Is there a complete gap above band 4 of an orthorhombic lattice with space group Pnma?

An atom in the infinite continuum has H = −∇² + V with

V = 2.5 sin y sin z + 3 cos x cos z + 2 sin 2x sin y.

The coordinates are the phases bᵢ·r of the cell's reciprocal basis, so ∇² = ∂x² + 0.75∂y² + 1.25∂z², with energies in units of ħ²b₁²/2m. Reciprocal vectors G = (h, j, l) have integer entries, and |G|² = h² + 0.75j² + 1.25l². Bound Δ = min E₅(k) − max E₄(k), over the whole Brillouin zone of the primitive cell.

Bounds are rounded outwards (lower ones down, upper ones up), and squared distances are rounded up. Percentages and bounds on Δ come from the printed numbers, unless marked “before rounding” or “by slope”.

Term by term V ≥ −(2.5×1 + 3×1 + 2×1) = −7.5, and subdividing the cell proves V ≥ v = −5.39. Treated as separate oscillators (uncertified), the wells give Δ ≈ 2.4.

well at (in units of π) | per primitive cell | V | curvatures κ | quanta √(2κ) | lowest level
(0.20, 3/2, 0.75) | 4 | −5.39 | 2.77, 3.98, 9.68 | 2.35, 2.82, 4.40 | −0.61

Symmetry and time reversal leave 1/8 of the zone, a polyhedron with corners Γ = (0, 0, 0), Y = (0, 1/2, 0), X = (1/2, 0, 0), Z = (0, 0, 1/2), S = (1/2, 1/2, 0), T = (0, 1/2, 1/2), U = (1/2, 0, 1/2) and R = (1/2, 1/2, 1/2), where |k|² ≤ 3/4. Plane waves up to a cutoff give upper bounds. On the rest H(k) ≥ d(G) = (|G| − |k|max)² − 5.39. If every d exceeds 0.2, subtracting Σ V|G⟩⟨G|V/(d − 0.2) over them (Schur) gives a lower matrix, whose levels below 0.2 are lower bounds at every k. Where a coarse search puts the edges, the two matrices give:

G² up to | waves | least d | E₄ at Γ | E₅ at Γ
3 | 29 | (√4 − 0.866)² − 5.39 ≈ −4.1 | ≤ −0.466, no lower bound | ≤ 0.001, no lower bound
6 | 73 | (√6.75 − 0.866)² − 5.39 ≈ −2.4 | ≤ −0.900, no lower bound | ≤ −0.221, no lower bound
10.25 | 145 | (√10.75 − 0.866)² − 5.39 ≈ 0.4 | [−2.702, −1.025] | [−2.257, −0.332]
16 | 287 | (√16.75 − 0.866)² − 5.39 ≈ 5.0 | [−1.075, −1.060] | [−0.3529, −0.3490]
22 | 459 | (√22.25 − 0.866)² − 5.39 ≈ 9.4 | [−1.06545, −1.06450] | [−0.35076, −0.35017]

With 459 waves, the symmetry points and corners (not all listed) show that Δ ≤ −0.35 + 1.066 = 0.716:

k | levels for V = 0 | lower bands, roughly | E₄ | E₅
Γ | 0, 3/4 (×2), 1 (×2) | −1.58, −1.30, −1.30 | [−1.066, −1.064] | [−0.351, −0.350]
Y | 3/16 (×2), 19/16 (×4) | −1.47, −1.47, −1.20 | [−1.197, −1.195] | [0.056, 0.058]
X | 1/4 (×2), 1 (×4) | −1.46, −1.46, −1.19 | [−1.189, −1.186] | [−0.226, −0.224]
Z | 5/16 (×2), 17/16 (×4) | −1.49, −1.49, −1.12 | [−1.126, −1.124] | [−0.219, −0.217]
S | 7/16 (×4), 27/16 (×8) | −1.35, −1.35, −1.35 | [−1.348, −1.345] | [0.131, 0.133]

In between, use that H(k) − |k|² is affine in k. Cut the domain into six cells and freeze the four lowest states of each centre. Their top Ritz value is at least E₄ and convex in k, so the corners prove E₄ ≤ −0.738:

corners | top Ritz value there
Γ, Z, T, R | −0.748, −0.992, −1.102, −1.055
Γ, Z, U, R | −0.738, −0.972, −1.067, −1.076
Γ, Y, T, R | −0.788, −1.062, −1.068, −1.023
Γ, Y, S, R | −0.778, −1.049, −1.212, −1.023
Γ, X, U, R | −0.748, −1.047, −1.049, −1.055
Γ, X, S, R | −0.749, −1.063, −1.234, −1.036

For E₅, cut the domain afresh, and in each cell add to the lower matrix a large multiple of the projector on the centre's four lowest states. That has rank four, so the least eigenvalue μ is still at most E₅. For any point c, μ − |k − c|² is concave in k, so its least value at the corners bounds the whole cell. With rounded entries this gives E₅ ≥ −0.541:

corners | μ there | c | squared distance to c | least difference
Γ, Z, T, R | −0.443, −0.307, −0.115, −0.059 | (0.11, 0.11, 0.14) | 0.046, 0.184, 0.289, 0.429 | −0.491
Γ, Z, U, R | −0.379, −0.246, −0.234, −0.103 | (0.19, 0.08, 0.19) | 0.087, 0.162, 0.222, 0.349 | −0.466
Γ, Y, T, R | −0.507, 0.004, −0.106, −0.056 | (0.1, 0.1, 0.1) | 0.030, 0.143, 0.330, 0.480 | −0.537
Γ, Y, S, R | −0.504, 0.008, 0.073, −0.071 | (0.11, 0.11, 0.11) | 0.037, 0.142, 0.282, 0.457 | −0.541
Γ, X, U, R | −0.378, −0.252, −0.235, −0.121 | (0.19, 0.1, 0.19) | 0.089, 0.149, 0.224, 0.337 | −0.467
Γ, X, S, R | −0.437, −0.312, 0.048, −0.095 | (0.14, 0.14, 0.14) | 0.059, 0.169, 0.252, 0.389 | −0.496

Conversely, E₄ ≥ −1.06545 at Γ and E₅ ≤ −0.35017 there too, so Δ ≤ 0.71528. The slack is the distance to that, as a share of its size. Now bisect the worst cell repeatedly, each half keeping its parent's bound if that is better. Here the corner values and distances aren't rounded. For comparison, the last column uses only that √(E + 5.39) has slope at most 1 in k, with at least as many cells.

cells | max E₄ ≤ | min E₅ ≥ | Δ ≥ | slack | time | Δ ≥, by slope
6 + 6 | −0.738 | −0.537 | 0.201 | 72% | 0.9 s | −3.416
8 + 8 | −0.748 | −0.492 | 0.256 | 64% | 1.4 s | −3.263
40 + 40 | −1.011 | −0.363 | 0.648 | 9.4% | 9.4 s | −1.361
200 + 200 | −1.0637 | −0.3508 | 0.7129 | 0.33% | 50 s | −0.429

So 0.7129 ≤ Δ ≤ 0.71528, and the gap is complete. Before rounding, the cutoff's uncertainty in the two levels behind the upper bound makes up 68% of this interval. Discarding the cells whose bounds rule them out puts the minimum within 0.13 of Γ, up to symmetry. The oscillator estimate is about 3.4 times the gap.

The same proof at other depths gives:

V scaled by | max E₄ | min E₅ | Δ
0.25 | [0.919, 0.957] | [0.797, 0.825] | [−0.160, −0.094]
0.5 | [0.413, 0.422] | [0.439, 0.442] | [0.017, 0.029]
0.75 | [−0.281, −0.279] | [0.090, 0.092] | [0.369, 0.373]
1 | [−1.06545, −1.0637] | [−0.3508, −0.35017] | [0.7129, 0.71528]

The gap opens between 0.25 and 0.5 times this depth.